Γ₈⊗(e + t₂) Jahn–Teller model with anharmonicity: fifth level of a sector

An electronic quartet is coupled to five degenerate vibrations aᵢ through Hermitian 4×4 matrices with ΓᵢΓₖ + ΓₖΓᵢ = 2δᵢₖ. Their number of quanta, N = Σaᵢ†aᵢ, has no cut-off, and in units of one quantum
H = N + 0.05N(N − 1) + ΣᵢΓᵢ(aᵢ + aᵢ†).
Enclose the fifth-lowest eigenvalue E among the states that H connects to a state of one quantum that ΣΓᵢaᵢ annihilates.

Bounds are rounded outwards (lower ones down, upper ones up). Gaps come from the printed numbers.

With A = ΣΓᵢaᵢ, anticommutation gives AA† + A†A = 2N + 5. So repeated A† generates a chain from N = 1, along which A†A takes the values 0, 7, 2, 9, 4, …. In this chain d(n) = ⟨n|H|n⟩ and β(n) = ⟨n−1|H|n⟩², counting sites from 0.
d(2j) = (2j+1) + 0.05(2j+1)(2j) = 0.2j² + 2.1j + 1, β(2j) = 2j.
d(2j+1) = (2j+2) + 0.05(2j+2)(2j+1) = 0.2j² + 2.3j + 2.1, β(2j+1) = 2j+7.
Thus d = 1, 2.1, 3.3, 4.6, 6, 7.5, 9.1, 10.8, … and β = 0, 7, 2, 9, 4, 11, 6, 13, ….

For any weight q > 0, a link can lower the energy by at most qψ(n)² + (β/q)ψ(n−1)², by a completed square. So H ≥ diag R, with R(n) = d(n) − q(n) − β(n+1)/q(n+1) and q(0) = 0. For the tail, q(2j) = 0.4(2j) and q(2j+1) = 0.4(2j+7) give
R(2j) = 0.2j² + 2.1j + 1 − 0.4(2j) − 2.5 = 0.2j² + 1.3j − 1.5,
R(2j+1) = 0.2j² + 2.3j + 2.1 − 0.4(2j+7) − 2.5 = 0.2j² + 1.5j − 3.2.
Beyond site 12, R(n) ≥ R(13) = 13 ≥ x = 5.534, so there the pivots of H − x, eliminated inwards by p(n) = d(n) − x − β(n+1)/p(n+1), are at least q(n). From q(13) = 7.6, rounding down:
p(12): 15.266 − 19/7.6 → 12.766
p(11): 13.066 − 12/12.766 → 12.126
p(10): 10.966 − 17/12.126 → 9.564
p(9): 8.966 − 10/9.564 → 7.92
p(8): 7.066 − 15/7.92 → 5.172
p(7): 5.266 − 8/5.172 → 3.719
p(6): 3.566 − 13/3.719 → 0.07
p(5): 1.966 − 6/0.07 → −83.749
p(4): 0.466 + 11/83.749 → 0.597
p(3): −0.934 − 4/0.597 → −7.635
p(2): −2.234 + 9/7.635 → −1.056
p(1): −3.434 + 2/1.056 → −1.541
p(0): −4.534 + 7/1.541 → 0.008
With four negative pivots, Sylvester's law of inertia allows at most four levels below x, so E ≥ 5.534.

Cutting the chain after site 12 can only raise each level (Ritz). At x = 5.536, rounding up:
p(12): 15.264 → 15.264
p(11): 13.064 − 12/15.264 → 12.278
p(10): 10.964 − 17/12.278 → 9.58
p(9): 8.964 − 10/9.58 → 7.921
p(8): 7.064 − 15/7.921 → 5.171
p(7): 5.264 − 8/5.171 → 3.717
p(6): 3.564 − 13/3.717 → 0.067
p(5): 1.964 − 6/0.067 → −87.588
p(4): 0.464 + 11/87.588 → 0.59
p(3): −0.936 − 4/0.59 → −7.715
p(2): −2.236 + 9/7.715 → −1.069
p(1): −3.436 + 2/1.069 → −1.565
p(0): −4.536 + 7/1.565 → −0.063
Five are negative, so E < 5.536.

Likewise, with more digits and enough sites to converge, for levels 1 to 6:
level | uncoupled | lower | upper
1 | 1 | −1.4322 | −1.4321
2 | 2.1 | 0.4945 | 0.4946
3 | 3.3 | 2.7552 | 2.7553
4 | 4.6 | 4.3184 | 4.3185
5 | 6 | 5.5345 | 5.5346
6 | 7.5 | 7.3127 | 7.3128
Levels 4 and 5 stay at least 1.21 apart.

Levels 4 to 6 have the mean spacing D ≈ 1.50. Each row is a separate certificate, whose pivots keep more digits than the worked ones.
last site kept | lower (pivots) | upper (chain cut there) | gap/D | time
4 | 0.60 (tail) | 8.30 | 5.1 | 4 ms
5 | 3.10 (tail) | 7.28 | 2.8 | 4 ms
7 | 5.21 | 5.94 | 0.49 | 4 ms
9 | 5.496 | 5.553 | 0.038 | 4 ms
12 | 5.534523 | 5.534562 | 2.6e-5 | 4 ms
14 | 5.53454627 | 5.53454638 | 7.3e-8 | 5 ms
(tail): set by the least R further out.

The uncertified eigenvector's largest weights are 29% on site 6, 28% on site 7 and 15% on site 4, with ⟨N⟩ ≈ 6.46.